Finite-size gap criteria for a qutrit chain with a matrix-product ground state

On an infinite chain with the states |0⟩, |1⟩, |2⟩, Ω has amplitudes ⋯A(s₁)A(s₂)⋯, where
A(0) = [[2,1], [1,1]]
A(1) = [[2,2], [−1,1]]
A(2) = [[1,1], [−2,−1]]
In H = Σhᵢ, each h projects 2 adjacent sites on the kernel of their density matrix in Ω. Bound the bulk gap Δ.

All bounds are rounded outwards (lower ones down, upper ones up). The percentage width comes from the printed bounds, as does the percentage after “at least”, which is rounded down.

The entries of A(s₁)A(s₂) give the 2-site states that occur in Ω:
(1,1): 5|00⟩ + 3|01⟩ + 6|10⟩ + 2|11⟩ − 2|12⟩ + 3|20⟩ + |21⟩ − |22⟩
(1,2): 3|00⟩ + 5|01⟩ + |02⟩ + 4|10⟩ + 6|11⟩ + 2|20⟩ + 3|21⟩
(2,1): 3|00⟩ + |01⟩ − |02⟩ − |10⟩ − 3|11⟩ − 3|12⟩ − 5|20⟩ − 3|21⟩
(2,2): 2|00⟩ + 3|01⟩ − |11⟩ − 2|12⟩ − 3|20⟩ − 5|21⟩ − |22⟩
They span 4 of 9 dimensions. Products of length 2 span all 2×2 matrices and 3 sites have exactly 4 zero-energy states. So on any longer stretch those differ only by their end indices, and Ω is the infinite chain's only one. The range of h is the orthogonal complement, spanned by these vectors:
|00⟩ − |01⟩ − |02⟩ + |11⟩ + |12⟩ − |21⟩ + |22⟩
|00⟩ + |01⟩ − |10⟩ − |11⟩ + |12⟩ + |20⟩ + |22⟩
|00⟩ − |01⟩ − |10⟩ + |11⟩ − 2|22⟩
2|02⟩ − |10⟩ − 2|12⟩ + |20⟩ + |22⟩
|01⟩ − 3|02⟩ − |10⟩ + |20⟩

H² is H plus anticommutators, and only those of overlapping terms can be negative. Projectors obey {h₁,h₂} ≥ −c(h₁ + h₂), where c² is the largest eigenvalue x < 1 of h₁h₂. Its distinct blocks with such an x above 0:
On the 27 states connected to |000⟩ h₁ and h₂ have ranks 15 and 15; x = 0.643
So c ≤ 0.802: H² ≥ (1 − 2c)H has coefficient −0.604 and fails.

Finite-size criteria. Let εₘ be the least nonzero level of m consecutive terms. Here ε₅ ≥ 0.0864, so for weights wⱼ the translates of (Σwⱼhⱼ)² sum to at least ε₅(Σwⱼ)²H/5, by Cauchy–Schwarz. That sum counts the products of terms n apart with weight qₙ = Σwⱼwⱼ₊ₙ. Compared with q₁H², it lacks only products of commuting terms, which are ≥ 0, and h² = h bounds its excess.
Knabe's flat weights: w = (1, 1, 1, 1, 1), q = (5, 4, 3, 2, 1), so 4H² + H ≥ (5²/5)·0.0864H, which is empty unless ε₅ > 1/5.
Gosset and Mozgunov's j(m + 1 − j): w = (5, 8, 9, 8, 5), q = (259, 224, 154, 80, 25), so 224H² + 35H ≥ (35²/5)·0.0864H, which is empty unless ε₅ > 1/7.

The transfer map E(X) = ΣA(s)XA(s)ᵀ is [[9,7,7,6], [−2,3,−3,2], [−2,−3,3,2], [6,2,2,3]] on X₁₁,X₁₂,X₂₁,X₂₂. From (x − 6)(x − 12)(x² + 11) = 0 its top eigenvalue is λ = 12, with left eigenvector L = [[4,3], [3,4]] and right R = [[50,−3], [−3,32]]. The next in modulus is 6, so the correlation length is 1.44.

One site has density matrix [[1922,1155,−432], [1155,1352,100], [−432,100,446]]/3720. A single mode Σₓe^(ikx)(Oₓ − ⟨O⟩)Ω is orthogonal to Ω, so Δ is at most its energy f/S, where f and S are the Fourier sums over all x of ⟨O₀†HOₓ⟩ and of the connected Cₓ = ⟨O₀†Oₓ⟩. Cₓ and S come from unrounded values:
O | ⟨O⟩ | C₀, C₁, C₂ | f | k | S | Δ ≤
|0⟩⟨0| | 31/60 | 899/3600, 47/1550, 0.0122 | 0.298 + 0.0494 cos k | 0 | 0.329 | 1.06
|0⟩⟨1| | 77/248 | 0.267, 0.0591, 0.0184 | 0.2735 + 0.04553 cos k | 0 | 0.4867 | 0.656
|0⟩⟨2| | −18/155 | 0.106, −0.00208, 0.0160 | 0.08035 − 0.02284 cos k | 0 | 0.1645 | 0.350
|1⟩⟨0| | 77/248 | 0.420, 0.0591, 0.0184 | 0.2798 − 0.06416 cos k | 0 | 0.6399 | 0.337
|1⟩⟨1| | 169/465 | 0.231, −0.0339, 0.00590 | 0.22929 − 0.027447 cos k | π | 0.30527 | 0.842
|1⟩⟨2| | 5/186 | 0.119, 0.0527, 0.0174 | 0.08508 + 0.02328 cos k | 0 | 0.2866 | 0.379
|2⟩⟨0| | −18/155 | 0.503, −0.00208, 0.0160 | 0.5464 − 0.06367 cos k | 0 | 0.5612 | 0.861
|2⟩⟨1| | 5/186 | 0.363, 0.0527, 0.0174 | 0.432 + 0.0443 cos k | 0 | 0.530 | 0.899
|2⟩⟨2| | 0.120 | 0.106, −0.00743, −0.00461 | 0.1217 − 0.01159 cos k | π/2 | 0.1155 | 1.06
Optimizing a plane wave of one tensor B that replaces the A's on 1, 2, 3, 4, 5 sites (8, 24, 72, 216, 648 parameters, 2 s) gives Δ ≤ 0.0582, 0.05675, 0.05665, 0.05664, 0.05664 at k = 0.

The lower bounds from each length follow, but no length makes a finite-size criterion positive. A semidefinite program also finds a γ for which H² − γH splits into positive m-term pieces and positive distant products, so Δ ≥ γ.
m | largest matrix | εₘ ≥ | unknowns in the program | γ | seconds
2 | 27 | 0.1983 | 15 | fails (≈ −0.00069) | 0.02
3 | 81 | 0.1261 | 276 | 0.0528 | 0.1
4 | 243 | 0.0995 | 3003 | 0.05587 | 8
5 | 729 | 0.0864 | – | not run | 0.4

So 0.05587 ≤ Δ ≤ 0.05664, a width of 1.4% of the upper bound. The level ε₅ exceeds Δ by at least 52%.

Multiplying A(2) by t and rebuilding h gives these brackets, from γ on 3 terms and B on 4 sites:
t | correlation length | Δ
1/3 | 1.38 | 0.0127 to 0.0147
1/2 | 1.38 | 0.0250 to 0.0278
1 | 1.44 | 0.0528 to 0.0567
2 | 1.80 | 0.0471 to 0.0520
3 | 2.48 | 0.0205 to 0.0290
So t = 1 has a larger gap than t = 1/3, despite its longer correlation length.